Blume–Emery–Griffiths model on the bcc lattice, with J₁, J₂, J₃, J₄, K₁ and D

The infinite bcc lattice consists of the integer points (x, y, z) with all three coordinates even or all odd, with metric R² = x² + y² + z². Each site has a spin S = 0 or ±1, and H = Σ J SᵢSⱼ + Σ K Sᵢ²Sⱼ² + Σ D Sᵢ², counting each pair once, with couplings labelled by symmetry class.

class | R² | example | pairs per site
1 | 3 | (0,0,0) to (1,1,1) | 4
2 | 4 | (0,0,0) to (2,0,0) | 3
3 | 8 | (0,0,0) to (2,2,0) | 6
4 | 11 | (0,0,0) to (3,1,1) | 12

Bound the ground-state energy per site, E₀, for (J₁, J₂, J₃, J₄, K₁, D) = (4, 2, −1, −1, −1, 8), (12, 9, 4, −1, 13, −6) and (3, −1, 1, −1, 1, 9).

With spatial averages Q = ⟨S²⟩, C = ⟨SᵢSⱼ⟩ and X = ⟨Sᵢ²Sⱼ²⟩, the energy per site is E = 4J₁C₁ + 3J₂C₂ + 6J₃C₃ + 12J₄C₄ + 4K₁X₁ + DQ. An inequality that holds in every state of a small cluster can be averaged over all the cluster's symmetry images. That makes it a linear constraint on these moments in any configuration, periodic or not. Below, a, b, c, … are the values on a cluster's sites, in order, and brackets give the classes of their pairs. Each step adds a constraint that the last optimum violates, and minimizes E again. The steps were picked from a wider search, with the final certificate known.

For (4, 2, −1, −1, −1, 8), E = 8Q + 16C₁ + 6C₂ − 6C₃ − 12C₄ − 4X₁. Term by term, E ≥ −44 at the moments (Q, C₁, C₂, C₃, C₄, X₁) = (0, −1, −1, 1, 1, 1).
On the pair a (0,0,0), b (3,1,1) [in class 4], the integer N = a−b has ⟨N⟩ = 0 and ⟨N²⟩ = 2Q − 2C₄, so N(N−1) ≥ 0 gives L₁ = Q − C₄ ≥ 0. It was −1 at the last optimum; now linear programming gives E ≥ −36 at (1, −1, −1, 1, 1, 1).
On the triangle a (0,0,0), b (0,2,0), c (3,1,1) [ab in class 2; ac, bc in 4], (a+b−2c)(a+b−2c−1) ≥ 0 gives L₂ = 3Q + C₂ − 4C₄ ≥ 0. It was −2; now E ≥ −30 at (1, −1, −1, 1, 1/2, 1).
On (−2,0,0), (0,2,0), (1,1,1) [bc in 1; ab in 3; ac in 4], (b+c−2a)(b+c−2a−1) ≥ 0 gives L₃ = 3Q + C₁ − 2C₃ − 2C₄ ≥ 0. It was −1; now E ≥ −27 at (1, −1, −1, 1/2, 1/2, 1).
On the sites of L₃, b² + c² − ab − ac + bc − b²c² ≥ 0 in all 3³ states, so L₄ = 2Q + C₁ − C₃ − C₄ − X₁ ≥ 0. It was −1; now E ≥ −23 at (1, −1, −1, 1/2, 1/2, 0).
On (0,0,0), (1,1,1) [in class 1], −a² − b² + a²b² ≥ −1 in all 3² states, so L₅ = 1 − 2Q + X₁ ≥ 0. It was −1; now E ≥ −21 at (1, −1, −1, −1/2, 1/2, 1).
On a (1,1,−1), b (0,0,0), c (2,0,0), d (0,2,0), e (1,1,1), add these lines, whose means follow the arrows:
  2(a² + c² + d² + e²) → 8Q
  2(ab + ac + ad + be + ce + de) → 12C₁
  2(ae + bc + bd) → 6C₂
  2cd → 2C₃
  −(a²c² + a²d² + c²e² + d²e²) → −4X₁
Over 3⁵ states the least sum is 0, so L₆ = 4Q + 6C₁ + 3C₂ + C₃ − 2X₁ ≥ 0. It was −15/2; now E ≥ −72/7 at (1, 1/14, −1, 4/7, 1/2, 1).
On a (3,1,−1), b (0,0,0), c (2,0,0), d (0,2,0), e (1,1,1), f (3,1,1) [ac, be, ce, cf, de in 1; af, bc, bd, ef in 2; ae, cd in 3; ab, ad, bf, df in 4], N = 2a−b+c−2d−e+f has ⟨N⟩ = 0 and ⟨N²⟩ = 12Q + 10C₁ + 4C₂ − 8C₃ − 18C₄, so N(N−1) ≥ 0 gives L₇ = 6Q + 5C₁ + 2C₂ − 4C₃ − 9C₄ ≥ 0. It was −17/7; now E ≥ −8 at (1, 0, −1, 1, 0, 1).
The certificate is E + 8 = 3L₄ + (5/3)L₅ + (4/3)L₆ + L₇ + 6(1 − Q) + (1/3)(1 − C₃), in which no term is negative. From above, a search of periodic cells suggests S = −1 where x + y + z ≡ 0, 1 mod 4; otherwise S = +1 (4-site cell). Per cell SᵢSⱼ sums to 0 over 16, −12 over 12, 24 over 24 and 0 over 48 pairs, which matches the optimum, so E₀ = −8.
Relative to the ordering energy (a uniformly random configuration’s energy minus this one’s), 32/9 + 8 = 104/9, the gap went 312%, 242%, 190%, 164%, 130%, 113%, 20%, 0, and dropping one constraint reopens it to 23% (L₄), 11% (L₅), 76% (L₆) or 20% (L₇). The simpler choice of S = −1 where x ≡ 0 mod 2; otherwise S = +1 (2-site cell) has moments (1, −1, 1, 1, −1, 1), so the certificate's nonzero term is L₇ = 8, and it lies 8 above the lower bound.

For (12, 9, 4, −1, 13, −6), E = −6Q + 48C₁ + 27C₂ + 24C₃ − 12C₄ + 52X₁. With L₁ to L₇, E ≥ −79/2 at (1/2, −5/12, 1/2, −1, 1/2, 0).
On the sites of L₅, ab + a²b² ≥ 0 in all 3² states, so L₈ = C₁ + X₁ ≥ 0. It was −5/12, but (1/2, 0, −1/3, −1, 7/24, 0) still reaches −79/2.
On a (0,0,0), b (2,0,0), c (0,2,0), d (2,2,0), e (1,1,3), add:
  a² + b² + c² + d² → 4Q
  2(ab + ac + bd + cd) → 8C₂
  2(ad + bc) → 4C₃
  −(ae + be + ce + de) → −4C₄
Over 3⁵ states the least sum is 0, so L₉ = Q + 2C₂ + C₃ − C₄ ≥ 0. It was −35/24; now E ≥ −593/27 at (14/27, −1/27, −7/27, −1, −1, 1/27).
On the centred tetrahedron a (0,0,0), b (2,2,0), c (1,1,1), d (2,0,2), e (0,2,2), add:
  a² + b² + d² + e² → 4Q
  ac + bc + cd + ce → 4C₁
  2(ab + ad + ae + bd + be + de) → 12C₃
Over 3⁵ states the least sum is 0, so L₁₀ = Q + C₁ + 3C₃ ≥ 0. It was −68/27; now E ≥ −77/6 at (1/2, 0, −11/18, −1/6, −8/9, 0).
On a (1,1,−1), b (0,0,0), c (2,0,0), d (0,2,0), e (−1,1,1), f (1,1,1), add:
  −2(a² + d²) − 4(b² + f²) → −12Q
  3(ac + be + cf + de) + 2(ab + ad + bf + df) → 20C₁
  2(af + bc + bd + ef) → 8C₂
  2(ae + cd) → 4C₃
  4ce → 4C₄
  3(b²e² + c²f²) + 2(a²b² + a²d² + b²f² + d²f²) + a²c² + d²e² → 16X₁
Over 3⁶ states the least sum is −8, so L₁₁ = 2 − 3Q + 5C₁ + 2C₂ + C₃ + C₄ + 4X₁ ≥ 0. It was −16/9; now E ≥ −1093/92 at (14/23, −5/23, −7/92, −3/23, 15/46, 5/23).
On a (0,0,0), b (2,0,0), c (0,2,0), d (2,2,0), e (1,1,1), f (1,1,3), add:
  −2e² → −2Q
  ab + ac + bd + cd → 4C₂
  ad + bc → 2C₃
  −(af + bf + cf + df) → −4C₄
  a²e² + b²e² + c²e² + d²e² → 4X₁
Over 3⁶ states the least sum is −2, so L₁₂ = 1 − Q + 2C₂ + C₃ − 2C₄ + 2X₁ ≥ 0. It was −5/46; now E ≥ −23/2 at (1/2, 0, −1/6, −1/6, 0, 0).
The certificate is E + 23/2 = (113/4)L₈ + (21/4)L₉ + (7/2)L₁₀ + (13/4)L₁₁ + 5L₁₂ + (3/4)X₁. Take S = −1 at (0,0,0); S = +1 at (0,0,2); otherwise S = 0, with periods (0,2,0), (2,0,2), (2,0,−2) (4-site cell). Per cell SᵢSⱼ sums to 0 over 16, −2 over 12, −4 over 24 and 0 over 48 pairs, which matches the optimum, so E₀ = −23/2.
Relative to the ordering energy, 172/9 + 23/2 = 551/18, the gap went 91%, 91%, 34%, 4.4%, 1.2%, 0, and dropping one constraint reopens it to 15% (L₈), 8.0% (L₉), 30% (L₁₀), 4.4% (L₁₁) or 1.2% (L₁₂). As C₁ = L₈ − X₁, any configuration within ε of E₀ has −(4/3)ε ≤ C₁ ≤ (4/113)ε.

For (3, −1, 1, −1, 1, 9), E = 9Q + 12C₁ − 3C₂ + 6C₃ − 12C₄ + 4X₁. With L₁ to L₁₂, E ≥ −296/43 at (25/43, −7/43, 1, −6/43, 25/43, 7/43).
On (0,0,0), (3,1,1), (1,3,1) [bc in 3; ab, ac in 4], (b+c−2a)(b+c−2a−1) ≥ 0 gives L₁₃ = 3Q + C₃ − 4C₄ ≥ 0. It was −31/43; now E ≥ −1019/154 at (109/154, −32/77, 1, −15/154, 39/77, 32/77).
On (0,0,0), (2,0,0) [in class 2], (a−b)(a−b−1) ≥ 0 gives L₁₄ = Q − C₂ ≥ 0. It was −45/154; now E ≥ −286/53 at (44/53, −35/53, 44/53, −3/53, 21/53, 35/53).
On (0,0,0), (2,0,0), (0,2,0) [ab, ac in 2; bc in 3], (2a−b−c)(2a−b−c−1) ≥ 0 gives L₁₅ = 3Q − 4C₂ + C₃ ≥ 0. It was −47/53; now E ≥ −674/165 at (89/110, −34/55, 13/22, −7/110, 16/45, 34/55).
On a (0,0,−2), b (0,−2,0), c (−2,0,0), d (0,0,0), e (1,1,1) [de in 1; ad, bd, cd in 2; ab, ac, bc in 3; ae, be, ce in 4], N = 2d+2e−a−2b−c has ⟨N⟩ = 0 and ⟨N²⟩ = 14Q + 8C₁ − 16C₂ + 10C₃ − 16C₄, so N(N−1) ≥ 0 gives L₁₆ = 7Q + 4C₁ − 8C₂ + 5C₃ − 8C₄ ≥ 0. It was −2326/495; now E ≥ −319/266 at (173/266, −40/133, 3/133, −31/266, 43/133, 40/133).
On the sites of L₁₂, add:
  4f² + 2e² + a² + b² + c² + d² → 10Q
  3(ae + be + ce + de) → 12C₁
  2(ab + ac + bd + cd) − 6ef → 2C₂
  2(ad + bc) → 4C₃
  −4(af + bf + cf + df) → −16C₄
Over 3⁶ states the least sum is 0, so L₁₇ = 5Q + 6C₁ + C₂ + 2C₃ − 8C₄ ≥ 0. It was −359/266; now E ≥ 0 at (0, 0, 0, 0, 0, 0).
The certificate is E = (7/2)L₈ + (1/2)L₁₀ + (1/2)L₁₆ + L₁₇ + (1/2)X₁. Take S = 0 everywhere. Per cell SᵢSⱼ sums to 0 over 4, 0 over 3, 0 over 6 and 0 over 12 pairs, which matches the optimum, so E₀ = 0.
Relative to the ordering energy, 70/9, the gap went 89%, 85%, 69%, 53%, 15%, 0, and dropping one constraint reopens it to 12% (L₈), 5.3% (L₁₀), 16% (L₁₆) or 15% (L₁₇).

The searches whose results were kept took 0.4 s, with candidate clusters and inequalities already listed.